Ground-state bootstrap of a soft mode with two components

On the whole of ℝ², with ħ = 1, H = ½(p_x² + p_y²) + V and
  V = (x² + y²) + 0.25(x² + y²)² − x²y².
Bound the ground energy E₀ on both sides.

Bounds, including derived ones, are rounded outwards (lower ones down, upper ones up). Widths and growth factors come from the printed numbers, and keep two significant digits.

Expanded, V = 0.25x⁴ − 0.5x²y² + 0.25y⁴ + x² + y². The ground state is invariant under y → −y, x → −x and (x, y) → (y, x). The partial derivatives of V are
  V_x = x³ − xy² + 2x
  V_y = −x²y + y³ + 2y
Stationarity, ⟨[H, O]⟩ = 0, gives
  O = xp_x: ⟨p_x²⟩ = ⟨x⁴⟩ − ⟨x²y²⟩ + 2⟨x²⟩
So E₀ = ⟨ε⟩, with ε = 0.75x⁴ − 1.5x²y² + 0.75y⁴ + 2x² + 2y².

Every state has ⟨O†O⟩ ≥ 0, and the ground state also has ⟨O†[H, O]⟩ ≥ 0, as O cannot lower its energy. For O = ∂_x + W, with a polynomial W, these are ⟨P⟩ ≥ 0 and ⟨N⟩ ≥ 0, where
  P = xV_x + W² − W_x, N = ½V_xx − 2WV_x + 0.5|∇W|², and likewise in the other variables.

From below:
  O = ∂_x + 1.4x: P₁ = x⁴ − x²y² + 3.96x² − 1.4
  O = ∂_y + 1.4y: P₂ = −x²y² + y⁴ + 3.96y² − 1.4
  ε − 0.5P₁ − 0.5P₂ = 0.25x⁴ − 0.5x²y² + 0.25y⁴ + 0.02x² + 0.02y² + 1.4
This equals 1.395 + 0.04x² + vᵀGv, where the positive pivots of G's Gaussian elimination show that it is a sum of squares:
  v = (x² − y², 1), G = [0.25, −0.01; −0.01, 0.005], pivots ≈ 0.25, 0.0046
Hence E₀ ≥ 1.395.

From above:
  O = ∂_x + 1.7x: N₃ = −3.4x⁴ + 3.4x²y² − 5.3x² − 0.5y² + 2.445
  O = ∂_y + 1.7y: N₄ = 3.4x²y² − 3.4y⁴ − 0.5x² − 5.3y² + 2.445
  −ε − 0.35N₃ − 0.35N₄ = 0.44x⁴ − 0.88x²y² + 0.44y⁴ + 0.03x² + 0.03y² − 1.7115
This equals −1.72 + 0.06y² + vᵀGv:
  v = (x² − y², 1), G = [0.44, 0.015; 0.015, 0.0085], pivots ≈ 0.44, 0.0080
Hence E₀ ≤ 1.72.

From below:
  O = ∂_x + 1.47x + 0.204x³ − 0.204xy²: P₅ = 0.041616x⁶ − 0.083232x⁴y² + 0.041616x²y⁴ + 1.59976x⁴ − 1.59976x²y² + 3.5489x² + 0.204y² − 1.47
  O = ∂_x + 1.45x + 0.213x³ − 0.171xy²: N₆ = −0.426x⁶ + 0.768x⁴y² − 0.342x²y⁴ − 3.5478395x⁴ + 3.533213x²y² + 0.0146205y⁴ − 3.37345x² − 0.74795y² + 2.05125
  O = ∂_y + 1.47y − 0.204x²y + 0.204y³: P₇ = 0.041616x⁴y² − 0.083232x²y⁴ + 0.041616y⁶ − 1.59976x²y² + 1.59976y⁴ + 0.204x² + 3.5489y² − 1.47
  O = ∂_y + 1.45y − 0.171x²y + 0.213y³: N₈ = −0.342x⁴y² + 0.768x²y⁴ − 0.426y⁶ + 0.0146205x⁴ + 3.533213x²y² − 3.5478395y⁴ − 0.74795x² − 3.37345y² + 2.05125
  ε − 0.597P₅ − 0.0586N₆ − 0.597P₇ − 0.0586N₈ = 0.000118848x⁶ − 0.000118848x⁴y² − 0.000118848x²y⁴ + 0.000118848y⁶ + 0.0019899134x⁴ − 0.0039791236x²y² + 0.0019899134y⁴ + 0.00103274x² + 0.00103274y² + 1.5147735
This equals 1.514 + 0.000118848(x²y − y³)² + Σ vᵀGv:
  v = (y², x², 1), G = [0.0019899134, −0.0019905618, 0.00051637; −0.0019905618, 0.0019919134, −0.00051863; 0.00051637, −0.00051863, 0.0007735], pivots ≈ 0.0020, 7.0×10⁻⁷, 6.3×10⁻⁴
  v = (x³ − xy², x), G = [0.000118848, −0.000001; −0.000001, 0.00207], pivots ≈ 1.2×10⁻⁴, 0.0021
Hence E₀ ≥ 1.514.

Give weight 1 to x and y and weight 2 to each momentum. Both conditions, for all O up to a total weight, and stationarity, for products of two such O, form a semidefinite program in the moments. Its least and greatest ⟨H⟩ bound E₀, and its duals are checked exactly. The width between the bounds is relative to the zero-point energy, E₀ − min V ≈ 1.52.

constraints | free moments | lower | upper | width | seconds
⟨V⟩ with position moments only | 3 | −0.0001 | none | — | 0.04
weight 2, without ⟨O†[H, O]⟩ ≥ 0 | 3 | 1.41 | none | — | 0.05
weight 2 (8 operators) | 3 | 1.41 | 1.69 | 0.18 | 0.09
weight 3 (16 operators) | 6 | 1.51743 | 1.5228 | 0.0035 | 0.1
weight 4 (30 operators) | 10 | 1.5176934 | 1.517726 | 2.1×10⁻⁵ | 0.3
weight 5 (50 operators) | 15 | 1.51769514 | 1.51769516 | 1.3×10⁻⁸ | 0.3

Trial states give E₀ ≤ 1.5191 (Hartree product) and E₀ ≤ 1.51769515 (60 oscillator states a variable). The bootstrap's upper bound passes the first at weight 4.

With constraints left out at weight 3, each bound's distance from the opposite end of the best interval, [1.51769514, 1.51769515], grows by the factor in brackets:

restriction | lower | upper
momenta appear in no product | 1.5161 (×6.0) | 1.69 (×34)
no O above weight 2 mixes variables | 1.41 (×410) | 1.69 (×34)
⟨O†O⟩ only without momenta | 0.83 (×2600) | 1.68 (×32)
⟨O†[H, O]⟩ ≥ 0 only to weight 2, stationarity kept | 1.41 (×410) | 1.69 (×34)
⟨O†O⟩ only to weight 2 | 1.41 (×410) | 1.68 (×32)

The same constraints bound other means. The further columns are uncertified.

mean of | certified at weight 3 | a loose optimum at weight 2, without ⟨O†[H, O]⟩ ≥ 0 | Hartree product state
x² | [0.3100, 0.3134] | 0.35 | 0.31
x²y² | [0.1022, 0.1049] | not fixed | 0.097
x⁴ | [0.279, 0.290] | not fixed | 0.28
p_x² | [0.8027, 0.8076] | 0.71 | 0.80

The covariance of x² and y² is in [0.0039, 0.0088], so they are correlated. The variance of x is at least 0.31, so the dipole sum rule makes its polarizability at least 4 × 0.31² ≥ 0.384. The harmonic approximation min V + ½Σω, with min V ≈ 0 and ω ≈ 1.41, 1.41, gives 1.41, which is provably too low.